Completing the square for a Coulomb-plus-cubic potential in three dimensions

(a) A particle in three dimensions has H = −∇² + V with V = 9r³ − 1/r (ħ²/2m = 1). E₀ is its lowest energy with angular momentum ℓ = 1. Bound E₀ from below by factorizing H, and from above by a trial state.
(b) As in (a), with V = 9r³ − 16/r.

Bounds are rounded outwards (lower ones down, upper ones up). Gaps, and the percentages by which bounds miss, come from the rounded numbers as printed.

(a) Writing ψ = rYf(r), with Y a spherical harmonic, makes f a radial function in 5 dimensions, with ∇²f = f″ + 4f′/r and weight r⁴.

For real W(r), integrating ‖f′ + Wf‖² by parts gives H = A†A + U, with A = d/dr + W and U = V + div W − W², where div W = W′ + 4W/r (it is enough to treat f that vanish near r = 0). As A†A ≥ 0, E₀ ≥ inf U, and a number lies under U if the difference can be written with no negative term.

With W = a, U = 9r³ − a² + (4a − 1)/r, and inf U is largest near a = 2.60. For W = 3,
  div W = 12/r and W² = 9
  U = 9r³ − 9 + 11/r
  r(U − 28/3) = 9r⁴ − 55r/3 + 11 = 9(r² − 5/8)² + (45/4)(r − 22/27)² + 79/5184 ≥ 0
so E₀ ≥ 28/3 > 9.333.

With W = br + a/r, U = 9r³ − b²r² + 5b − 2ab − 1/r + (3a − a²)/r², and inf U is largest near a = 0.0200 and b = 3.49. For W = 17r/5 + 3/(100r),
  div W = 17 + 9/(100r²) and W² = 289r²/25 + 51/250 + 9/(10000r²)
  U = 9r³ − 289r²/25 + 4199/250 − 1/r + 891/(10000r²)
  r²(U − 6447/500) = 9r⁵ − 289r⁴/25 + 1951r²/500 − r + 891/10000 = (r − 4/5)²[(23104/8675)(r − 347/1520)² + 9r³ + 1533r²/8675] + r/3125 + 67/250000 ≥ 0
so E₀ ≥ 6447/500 = 12.894.

With W = kr + b + a/r, U = 9r³ − k²r² − 2bkr − 2ak − b² + 5k + (−2ab + 4b − 1)/r + (3a − a²)/r², and inf U is largest near a = 0.340, b = −1.09 and k = 4.41. For W = 9r/2 − 19/16 + 3/(8r),
  div W = 45/2 − 19/(4r) + 9/(8r²) and W² = 81r²/4 − 171r/16 + 1225/256 − 57/(64r) + 9/(64r²)
  U = 9r³ − 81r²/4 + 171r/16 + 4535/256 − 311/(64r) + 63/(64r²)
  r²(U − 10177/768) = 9r⁵ − 81r⁴/4 + 171r³/16 + 857r²/192 − 311r/64 + 63/64 = (r − 5/12)²[(r − 1)²(9r + 21/4) + 15/416] + (11/78)(r − 11/16)² ≥ 0
so E₀ ≥ 10177/768 > 13.251.

Upper bound. The mean energy of any trial state is at least E₀. The state f = e^(−a²r²/2) has ⟨rⁿ⁺²⟩/⟨rⁿ⟩ = (n + 5)/(2a²) and ⟨r⟩ = 8/(3√π·a), and kinetic energy 5a²/2. So ⟨H⟩ = 5a²/2 + 72/(√π·a³) − 4a/(3√π), which has a minimum near a = 1.93, and a = 19/10 gives E₀ ≤ 361/40 + 72000/(6859√π) − 38/(15√π) < 13.519.

So 13.251 ≤ E₀ ≤ 13.519, a gap of 2.9% of the kinetic energy (9.24). Numerically (uncertified) E₀ ≈ 13.4929. On the same scale the lower bounds 9.333, 12.894 and 13.251 miss it by 45%, 6.5% and 2.6%, and the upper by 0.28%. In the numerical state, and for the last W, ⟨A†A⟩ makes up 5% of E₀ − 10177/768 and ⟨U − 10177/768⟩ the other 95%.

(b) With W = a, U = 9r³ − a² + (4a − 16)/r, and inf U is largest near a = 4.31. For W = 9/2,
  div W = 18/r and W² = 81/4
  U = 9r³ − 81/4 + 2/r
  r(U + 91/6) = 9r⁴ − 61r/12 + 2 = 9(r² − 1/4)² + (9/2)(r − 61/108)² + 5/2592 ≥ 0
so E₀ ≥ −91/6 > −15.17.

With W = br + a, U = 9r³ − b²r² − 2abr + 5b − a² + (4a − 16)/r, and inf U is largest near a = 4.00 and b = 0.919. For W = r + 4,
  div W = 5 + 16/r and W² = r² + 8r + 16
  U = 9r³ − r² − 8r − 11
  U + 57/4 = 9r³ − r² − 8r + 13/4 = (r − 7/12)²(9r + 19/2) + r/48 + 5/288 ≥ 0
so E₀ ≥ −57/4 = −14.25.

With W = kr + b + a/r, U = 9r³ − k²r² − 2bkr − 2ak − b² + 5k + (−2ab + 4b − 16)/r + (3a − a²)/r², and inf U is largest near a = 0.0918, b = 3.41 and k = 1.80. For W = 19r/10 + 33/10 + 1/(8r),
  div W = 19/2 + 66/(5r) + 3/(8r²) and W² = 361r²/100 + 627r/50 + 2273/200 + 33/(40r) + 1/(64r²)
  U = 9r³ − 361r²/100 − 627r/50 − 373/200 − 29/(8r) + 23/(64r²)
  r²(U + 111/8) = 9r⁵ − 361r⁴/100 − 627r³/50 + 1201r²/100 − 29r/8 + 23/64 = (r − 1/4)²[(r − 2/3)²(9r + 80109/6400) + 2387r²/6400 + 51r/1600] + (1/16)(r − 67/160)² + 59/81920 ≥ 0
so E₀ ≥ −111/8 > −13.88.

Upper bound. The state f = e^(−ar) has ⟨rⁿ⁺¹⟩/⟨rⁿ⟩ = (n + 5)/(2a), and kinetic energy a². So ⟨H⟩ = a² + 945/(4a³) − 8a, which has a minimum near a = 4.72, and a = 5 gives E₀ ≤ 25 + 189/100 − 40 = −1311/100 = −13.11.

A more flexible state does better. Take f = (1 + 4r)φ with φ = e^(−6r), so that f′/φ = −24r − 2. Averaging over the normalized φ², ⟨rⁿ⁺¹⟩/⟨rⁿ⟩ = (n + 5)/12, so ⟨1/r⟩ = 3, ⟨r⟩ = 5/12, ⟨r²⟩ = 5/24, ⟨r³⟩ = 35/288, ⟨r⁴⟩ = 35/432 and ⟨r⁵⟩ = 35/576. Then
  norm = ⟨16r² + 8r + 1⟩ = 10/3 + 10/3 + 1 = 23/3
  kinetic = ⟨576r² + 96r + 4⟩ = 120 + 40 + 4 = 164
  potential = ⟨144r⁵ + 72r⁴ + 9r³ − 256r − 128 − 16/r⟩ = 35/4 + 35/6 + 35/32 − 320/3 − 128 − 48 = −25631/96
and E₀ ≤ (164 − 25631/96)/(23/3) = −9887/736 < −13.43.

So −13.88 ≤ E₀ ≤ −13.43, a gap of 2.1% of the kinetic energy (21.4). Numerically (uncertified) E₀ ≈ −13.494. On the same scale the lower bounds −15.17, −14.25 and −13.88 miss it by 7.8%, 3.5% and 1.8%, and the upper bounds −13.11 and −13.43 by 1.8% and 0.30%. In the numerical state, and for the last W, ⟨A†A⟩ makes up 5% of E₀ + 111/8 and ⟨U + 111/8⟩ the other 95%.